Effective mass along ∇x from the ground state's density, in a body-centred tetragonal lattice with space group I4̄2d

In the infinite continuum, H = −∇² + (∇²√ρ)/√ρ has ground state √ρ, where

ρ = 1 − 0.3 C₁
C₁ = cos(2x + y) cos z − cos(2x − y) sin z + cos(x + 2y) sin z + cos(x − 2y) cos z

The coordinates are the phases of the reciprocal basis vectors, in which ∇² = ∂x² + ∂y² + 0.75∂z². For small k along ∇x the lowest band is φ|k|². Bound φ = m/m*, which is also a mean-field condensate's superfluid fraction at this density.

Bounds are rounded outwards (lower ones down, upper ones up). Percentages come from the printed numbers.

For periodic u, the state √ρ exp(iκ(x + u)) has energy κ²J, where J = ⟨ρ|∇(x + u)|²⟩ is a mean over the cell. The best u is exact to order κ², so φ = min J. Subdividing the cell proves 0.25 ≤ ρ ≤ 1.75, so φ ≥ 0.25. By Cauchy–Schwarz, any conserved current also gives a lower bound. A uniform one gives φ ≥ 1/⟨1/ρ⟩ ≥ 0.89, and straight streamlines (Leggett) the mean of each line's harmonic mean, φ ≥ 0.89. At fixed x, ρ averages to 1, so no u(x) improves on φ ≤ 1.

Any u has a residual r = ∇·ρ∇(x + u), and correcting it would lower J by exactly ⟨r (−∇·ρ∇)⁻¹ r⟩. Replacing ρ there by its extremes puts the minimum between J − R/0.25 and J − R/1.75, where R = ⟨r (−∇²)⁻¹ r⟩. These 14 waves are needed, with −∇²f = tf:

wave | t | mean square
f₁ = sin(2x + y) cos z − sin(2x − y) sin z | 5.75 | 1/2
f₂ = sin(x + 2y) sin z + sin(x − 2y) cos z | 5.75 | 1/2
f₃ = cos x sin y sin 2z | 5 | 1/8
f₄ = sin 2x sin 2z | 7 | 1/4
f₅ = cos 3x sin y | 10 | 1/4
f₆ = cos x sin 3y | 10 | 1/4
f₇ = sin 3x cos y cos 2z | 13 | 1/8
f₈ = sin x cos 3y cos 2z | 13 | 1/8
f₉ = sin 4x sin 2z | 19 | 1/4
f₁₀ = sin 4x cos 2y | 20 | 1/4
f₁₁ = sin 2x cos 4y | 20 | 1/4
f₁₂ = cos 3x sin 3y sin 2z | 21 | 1/8
f₁₃ = cos 4x sin 2y cos 2z | 23 | 1/8
f₁₄ = cos 2x sin 4y cos 2z | 23 | 1/8

∇x·∇C₁ = −2 f₁ − f₂. So u = 0 has r = 0.6 f₁ + 0.3 f₂ and R = 0.6²×(1/2)/5.75 + 0.3²×(1/2)/5.75 ≈ 0.03913, giving 0.843 ≤ φ ≤ 0.978, which gains nothing from below. Next vary u in f₁ and f₂.

−∇·(C₁∇f₁) = −(5/4) f₃ − (5/2) f₅ + (5/2) f₆ + (13/4) f₇ + (13/4) f₈ − (19/4) f₉ + 5 f₁₀ + (21/4) f₁₂ + (23/4) f₁₃
−∇·(C₁∇f₂) = (5/4) f₃ + (7/4) f₄ − (5/2) f₅ − (5/2) f₆ + (13/4) f₇ − (13/4) f₈ + 5 f₁₁ + (21/4) f₁₂ − (23/4) f₁₄

With coefficients c₁ and c₂, J = 1 − 0.6 c₁ − 0.3 c₂ + 2.875 c₁² + 2.875 c₂². Near its minimum, u = 0.1 f₁ + 0.05 f₂ has J ≈ 0.960938 and
r = 0.025 f₁ + 0.0125 f₂ − 0.01875 f₃ + 0.02625 f₄ − 0.1125 f₅ + 0.0375 f₆ + 0.14625 f₇ + 0.04875 f₈ − 0.1425 f₉ + 0.15 f₁₀ + 0.075 f₁₁ + 0.23625 f₁₂ + 0.1725 f₁₃ − 0.08625 f₁₄.
Then R ≈ 0.001835 (its largest parts being 18% from f₁₂, 17% from f₅ and 15% from f₁₀), so 0.9535 ≤ φ ≤ 0.9599. The best u has the symmetry of ∇x·∇ρ, and all such waves up to a cutoff give:

symmetrized waves in u | J ≤ | φ ≥ | φ ≤ | width/(1 − φ) | time
10 with t ≤ 5.75 | 0.9609 | 0.9531 | 0.9598 | 16% | 1 ms
25 with t ≤ 11.75 | 0.9605 | 0.9542 | 0.9596 | 13% | 1 ms
57 with t ≤ 20 | 0.9595 | 0.9566 | 0.9591 | 6.0% | 2 ms
130 with t ≤ 35.75 | 0.95869 | 0.95841 | 0.95865 | 0.58% | 3 ms
294 with t ≤ 61.75 | 0.958603 | 0.958575 | 0.958599 | 0.058% | 8 ms
442 with t ≤ 81.75 | 0.9585959 | 0.9585876 | 0.9585948 | 0.017% | 14 ms

So 1.0431936 ≤ m*/m ≤ 1.0432015. Second order in ρ − 1 gives 1 − 0.03913, which is provably too high, by about 5.5% of 1 − φ. Along ∇z, φ lies in [0.9876, 0.9877], so that direction is lighter.

Changing the modulation gives:

ρ | second order | certified φ
1 − 0.15 C₁ | 0.9902 | [0.9900, 0.9901]